Temple and Schur bounds for Cr₄ as a square

All 4 sites are Cr³⁺ (s = 3/2). H = Σ J Sᵢ·Sⱼ over 4 bonds (model values, cm⁻¹):
J = 10 on 1–2, 1–4, 3–4
J = 8 on 2–3
Bound E(S), the lowest energy of total spin S, and find the ground state's spin.

Bounds are rounded outwards (lower ones down, upper ones up), and the terms of Schur's sum are rounded up. Errors and differences come from the printed numbers.

With S(…) summing spins, H is H₀ = 10 S(1,3)·S(2,4) plus V = −2 S₂·S₃. If S(1,3) and S(2,4) have spins a and b, H₀ has Kambe's levels ε = −5 a(a+1) − 5 b(b+1) + 5 S(S+1). Also −2 S₂·S₃ ≥ −2×(3/2)×(3/2) = −4.5.

By Weyl, a sector's nth level is at least its nth ε − 4.5; ρ is this bound for n = 2. Its first Kambe state has ⟨H⟩ = η ≥ E, where each bond of V adds J × projection factors × the dot product of the groups it joins. V's squared elements w to other states follow from 6j symbols, and only nonzero ones are listed. Temple gives E ≥ η − Σw/(ρ − η) if η < ρ. The Schur complement gives E ≥ L if L < ρ and Σ w/(ε − 4.5 − L) ≤ η − L.

S = 0, 4 multiplets: (a, b) = (3, 3) at ε = −120, (2, 2) at −60, (1, 1) at −20, (0, 0) at 0.
  η = −120 − 2×(1/2)×(1/2)×(−12) = −114, and ρ = −64.5.
  To (2, 2) at −60: w = 2²×63/80 = 3.15
  Temple: E ≥ −114 − 3.15/49.5 ≥ −114.0637.
  Schur: L = −114.0636 works, as 3.15/49.5636 ≤ 0.063555 ≤ 0.0636.

S = 1, 9 multiplets: (a, b) = (3, 3) at ε = −110, (2, 3) at −80, (3, 2) at −80, (2, 2) at −50, …
  η = −110 − 2×(1/2)×(1/2)×(−11) = −104.5, and ρ = −84.5.
  To (2, 3) at −80: w = 2²×1/4 = 1
  To (3, 2) at −80: w = 2²×1/4 = 1
  To (2, 2) at −50: w = 2²×7/10 = 2.8
  Temple: E ≥ −104.5 − 4.8/20 ≥ −104.7400.
  Schur: L = −104.6551 works, as 1/20.1551 + 1/20.1551 + 2.8/50.1551 ≤ 0.04962 + 0.04962 + 0.05583 = 0.15507 ≤ 0.1551.

Diagonalization certifies −114.055308 ≤ E(0) ≤ −114.055307. Errors from that upper end, relative to η − E ≈ −114 + 114.055307 = 0.055307, with Schur and Ritz keeping the lowest Kambe states exactly:
  Weyl: ≥ −124.5 (18885%)
  Temple: ≥ −114.0637 (15%)
  1 state: ≥ −114.0636 (15%), ≤ −114 (100%)
  2 states: ≥ −114.055314 (0.013%), ≤ −114.055209 (0.18%)
With the true second level, about −57.198, in place of ρ, Temple's formula would give −114 − 3.15/56.802 ≈ −114.05546, an error of 0.28%.

For other spins Weyl gives E(2) ≥ −94.5 from (3, 3), E(3) ≥ −64.5 from (3, 3), E(4) ≥ −24.5 from (3, 3), and no less for the rest. So S = 0 is lowest, by between −104.6551 + 114.055307 = 9.400207 and −104.5 + 114.055308 = 9.555308 cm⁻¹.